Building a superpotential for a double Gaussian well, one function at a time

In the continuum in three dimensions, H = −∇² + V(r) (ħ = 1, mass ½), with V(r) = −50e^(−r²) + 20e^(−4r²). Bound the lowest level E with ℓ = 0 and with ℓ = 1 by factorizing H. Errors are relative to the binding energy.

Bounds are rounded outwards (lower ones down, upper ones up). Errors come from the printed numbers, unless stated otherwise.

For ℓ = 0 and any φ(r), let A = d/dr − 1/r + φ. On reduced radial functions H = A†A + L, where L = V + φ′ + 2φ/r − φ², so E ≥ inf L (Barta), as A†A ≥ 0. If the solution of Au = 0 has a finite norm and energy, it gives the upper bound ⟨L⟩. Maximizing inf L is a convex problem. Of 27 candidate terms, each step adds the one that does best and can be rounded and proved in interval arithmetic, with near ties going to the shorter formula. A few of the others, picked by rank, are compared with it, using unrounded and uncertified optima. The tables give each step's bounds, L at a few radii, and the time to round and prove the lower bound. Errors are measured from the middle of the node count's interval.

1. Alone, r/(4 + r²) leaves an error of 8.1%. Using r e^(−0.25r²) instead would make it about the same, and using r/√(1 + r²) instead would make it 1.2 times as large. With φ = 17r/(4 + r²), L = 51/(4 + r²) − 323r²/(4 + r²)² − 50e^(−r²) + 20e^(−4r²) ≥ −24.6, tightest at r ≈ 0.61. Here u = r (4 + r²)^(−17/2).
2. Adding r/√(0.25 + r²) removes 83% of the error. That gain would be 97% as large with r e^(−4r²), under 1% with 1/√r and under 1% with a constant. With φ = 31.8r/(4 + r²) − 2.81r/√(0.25 + r²), L = −8.43/√(0.25 + r²) − 7.8961r²/(0.25 + r²) + 95.4/(4 + r²) + 2.81r²/(0.25 + r²)^(3/2) + 178.716r²/((4 + r²)√(0.25 + r²)) − 1074.84r²/(4 + r²)² − 50e^(−r²) + 20e^(−4r²) ≥ −23.07, tightest at r ≈ 0.57 and 2.0.
3. Adding r e^(−r) removes 59% of the error. That gain would be 51% as large with r e^(−0.25r²), 6.7% with 1/(2 + r) and 6.2% with a constant. With φ = 34.7r/(4 + r²) − 4.7r/√(0.25 + r²) + 3.41r e^(−r), φ′ = −34.7(2 + r)(r − 2)/(4 + r²)² − 9.4/(1 + 4r²)^(3/2) + 3.41(1 − r)e^(−r) and L ≥ −22.88, tightest at r ≈ 0.16 and 0.70.
4. Adding r/(1 + r²) removes 38% of the error. That gain would be 91% as large with r/√(0.04 + r²). With φ = 35.2r/(4 + r²) − 4.77r/√(0.25 + r²) + 5r e^(−r) − 1.28r/(1 + r²), φ′ = −35.2(2 + r)(r − 2)/(4 + r²)² − 9.54/(1 + 4r²)^(3/2) + (5 − 5r)e^(−r) + 1.28(1 + r)(r − 1)/(1 + r²)² and L ≥ −22.83, tightest at r ≈ 0.23 and 0.61.
5. Adding r e^(−2r) removes 79% of the error. That gain would be 84% as large with r e^(−0.25r²). With φ = 15r/(4 + r²) − 2.9r/√(0.25 + r²) + 29.2r e^(−r) − 10.518r/(1 + r²) − 14.057r e^(−2r), φ′ = −15(2 + r)(r − 2)/(4 + r²)² − 5.8/(1 + 4r²)^(3/2) + 29.2(1 − r)e^(−r) + 10.518(1 + r)(r − 1)/(1 + r²)² + 14.057(2r − 1)e^(−2r) and L ≥ −22.766, tightest at r ≈ 0.24, 0.57 and 1.0.

A validated node count gives −22.7489 < E < −22.7488.
step | lower | error | upper | error | L(0.1) | L(0.33) | L(0.56) | L(0.83) | L(1) | time
1 | −24.6 | 8.1% | −22.63 | 0.52% | −17.8 | −21.6 | −24.5 | −23.1 | −20.7 | 10 ms
2 | −23.07 | 1.4% | u ∉ L² | – | −22.91 | −22.76 | −23.07 | −22.44 | −21.82 | 50 ms
3 | −22.88 | 0.58% | u ∉ L² | – | −22.78 | −22.64 | −22.78 | −22.80 | −22.65 | 80 ms
4 | −22.83 | 0.36% | u ∉ L² | – | −22.429 | −22.776 | −22.822 | −22.659 | −22.496 | 0.1 s
5 | −22.766 | 0.075% | u ∉ L² | – | −22.631 | −22.756 | −22.765 | −22.749 | −22.765 | 0.1 s

Refitting without one term multiplies the final unrounded error by 2.6 (r/(4 + r²)), 7.9 (r/√(0.25 + r²)), 8.0 (r e^(−r)), 6.2 (r/(1 + r²)) and 4.7 (r e^(−2r)). At step 5 the dual optimum (uncertified), the lowest-energy distribution that these terms can't rule out, puts probabilities 0.206, 0.614 and 0.180 at r ≈ 0.240, 0.571 and 1.00. Its ⟨r⟩ ≈ 0.580 and ⟨V⟩ ≈ −28.5 compare with the true 0.580 and −28.5.

For ℓ = 1, L = V + φ′ + 4φ/r − φ².

1. Alone, r/(4 + r²) leaves an error of 8.5%. Using r e^(−0.25r²) instead would make it 1.1 times as large, and using r e^(−0.5r) instead would make it 1.5 times as large. With φ = 19r/(4 + r²), L = 95/(4 + r²) − 399r²/(4 + r²)² − 50e^(−r²) + 20e^(−4r²) ≥ −16.4, tightest at r ≈ 0.72. Here u = r² (4 + r²)^(−19/2).
2. Adding r e^(−4r²) removes 72% of the error. That gain would be 57% as large with r e^(−0.5r). With φ = 19.47r/(4 + r²) − 1.96r e^(−4r²), L = 97.35/(4 + r²) − 418.0209r²/(4 + r²)² − 50e^(−r²) + 10.2e^(−4r²) + 15.68r²e^(−4r²) + 76.3224r²e^(−4r²)/(4 + r²) − 3.8416r²e^(−8r²) ≥ −15.48, tightest at r ≈ 0, 0.75 and 2.5. Here u = r² (4 + r²)^(−9.735) exp(−0.245e^(−4r²)).
3. Adding r/√(1 + r²) removes 38% of the error. That gain would be 85% as large with r/(0.04 + r²). With φ = 33r/(4 + r²) − 1.55r e^(−4r²) − 3.764r/√(1 + r²), φ′ = −33(2 + r)(r − 2)/(4 + r²)² + 1.55(8r² − 1)e^(−4r²) − 3.764/(1 + r²)^(3/2) and L ≥ −15.34, tightest at r ≈ 0, 0.69 and 2.0.

A validated node count gives −15.11601 < E < −15.11600.
step | lower | error | upper | error | L(0.2) | L(0.5) | L(0.74) | L(1) | L(2) | time
1 | −16.4 | 8.5% | −15.065 | 0.34% | −8.5 | −14.8 | −16.4 | −15.0 | −14.0 | 10 ms
2 | −15.48 | 2.4% | −15.1072 | 0.058% | −15.21 | −15.10 | −15.48 | −14.89 | −14.87 | 40 ms
3 | −15.34 | 1.5% | u ∉ L² | – | −15.21 | −15.21 | −15.32 | −14.85 | −15.33 | 80 ms

These factorizations alone put the excitation energy between 7.29 and 7.66.